Delsarte–Yudin bounds for 54 pure states on ℂP² with the dome-shaped repulsion max(0, 1 − (r/0.8)²)²

N = 54 pure states of a system with 3 levels act as classical particles. Unit vectors x and y have the distance r = √(1 − |⟨x,y⟩|²). The energy E sums max(0, 1 − (r/0.8)²)² over all 1431 pairs, and E₀ is its minimum. Particles may coincide.

Bounds are rounded outwards (lower ones down, upper ones up). Gaps and the slack on the trial come from the printed bounds.

Write max(0, 1 − (r/0.8)²)² as f(t), with t = |⟨x,y⟩|². The zonal polynomials of ℂP² are P₁ = (3t − 1)/2, P₂ = (10t² − 8t + 1)/3, P₃ = (35t³ − 45t² + 15t − 1)/4, P₄ = (126t⁴ − 224t³ + 126t² − 24t + 1)/5, P₅ = (462t⁵ − 1050t⁴ + 840t³ − 280t² + 35t − 1)/6, … By the addition theorem, each structure factor S_k = 1 + (1/27) Σ_pairs P_k(t) is a sum of squares. For h = Σ c_k P_k,
E = 1458 c₀ − 27 h(1) + Σ_pairs (f − h) + 27 Σ_(k≥1) c_k S_k,
so E₀ ≥ 1458 c₀ − 27 h(1) if h ≤ f and c₁, c₂, … ≥ 0. Numerically f = 0.0683 + 0.336 P₁ + 0.459 P₂ + 0.204 P₃ − 0.0605 P₄ − 0.0400 P₅ + 0.0444 P₆ + … The negative P₄ term rules out h = f.

Linear programs find h, and interval arithmetic proves h ≤ f. The dual optimum (uncertified) gives a particle w partners at each contact point t, and its first negative S_k shows the least degree worth trying next. Up to degree 1 nothing beats h = 0 noticeably.
degree | t (w) with w ≥ 0.01 | f(t) | lower bound | next S_k ≤ −0.002 (k ≤ 20) | seconds
2 | 0 (16.9), 0.471 (36.1) | 0, 0.03 | 29.1 | S₃ = −5.6 | 0.06
3 | 0.036 (16.8), 0.425 (34.4), 1 (1.7) | 0, 0.01, 1 | 56.94 | – | 0.07

The best of 300 descents puts the particles on 23 sites, to within r = 0.02: 9 sites holding 3, 13 sites holding 2 and 1 site holding 1. Between sites t runs from 1×10⁻⁵ to 0.764. Its S_k start 0.0038, 0.0092, 0.11, 5.8, 2.0, 1.4. Its verified energy gives 56.94 ≤ E₀ ≤ 61.41. Random positions average 97.69, so the correlation energy (the amount that the upper bound saves) is 36.28. Relative to the correlation energy, the gap is 89% at degree 2 and 12% at 3.

A short certificate is exactly
h = 0.0575 + 0.307 P₁ + 0.435 P₂ + 0.2 P₃,
with h ≤ f proved on 10 subintervals. It has h(1) = 0.9995 against f(1) = 1, so E₀ ≥ 56.84. Its slack on the trial is 4.57. From unrounded values, the S_k supply 15.9% of that, including S₂ (2.4%) and S₃ (12.8%). The table shares out the rest, assigning the trial's pairs to the nearest local minimum of f − h.
t | P₁, P₂, P₃ | f | h | pairs | share of slack
0.036 | −0.446, 0.242, −0.129 | 0 | −0.0001 | 480 | 14.6%
0.426 | 0.139, −0.198, −0.018 | 0.0106 | 0.0106 | 907 | 65.1%
1 | 1, 1, 1 | 1.0000 | 0.9995 | 44 | 4.4%

The same h gives E₀ ≥ 0.02875N² − 0.49975N for every N.
N | lower | trial's sites × occupancy | upper
52 | 51.75 | 8×3 + 13×2 + 2×1 | 56.14
53 | 54.27 | 9×3 + 12×2 + 2×1 | 58.74
54 | 56.84 | 9×3 + 13×2 + 1×1 | 61.41
55 | 59.48 | 10×3 + 12×2 + 1×1 | 64.22
56 | 62.17 | 10×3 + 12×2 + 2×1 | 67.02

Must particles come close? If all pairs have r ≥ r₀, h ≤ f is only needed there, and degree 20 gives E ≥ 58.30 for r₀ = 0.2, E ≥ 61.09 for r₀ = 0.3 and E ≥ 63.84 for r₀ = 0.4. The last exceeds the upper bound, so every ground state has a pair with r < 0.4.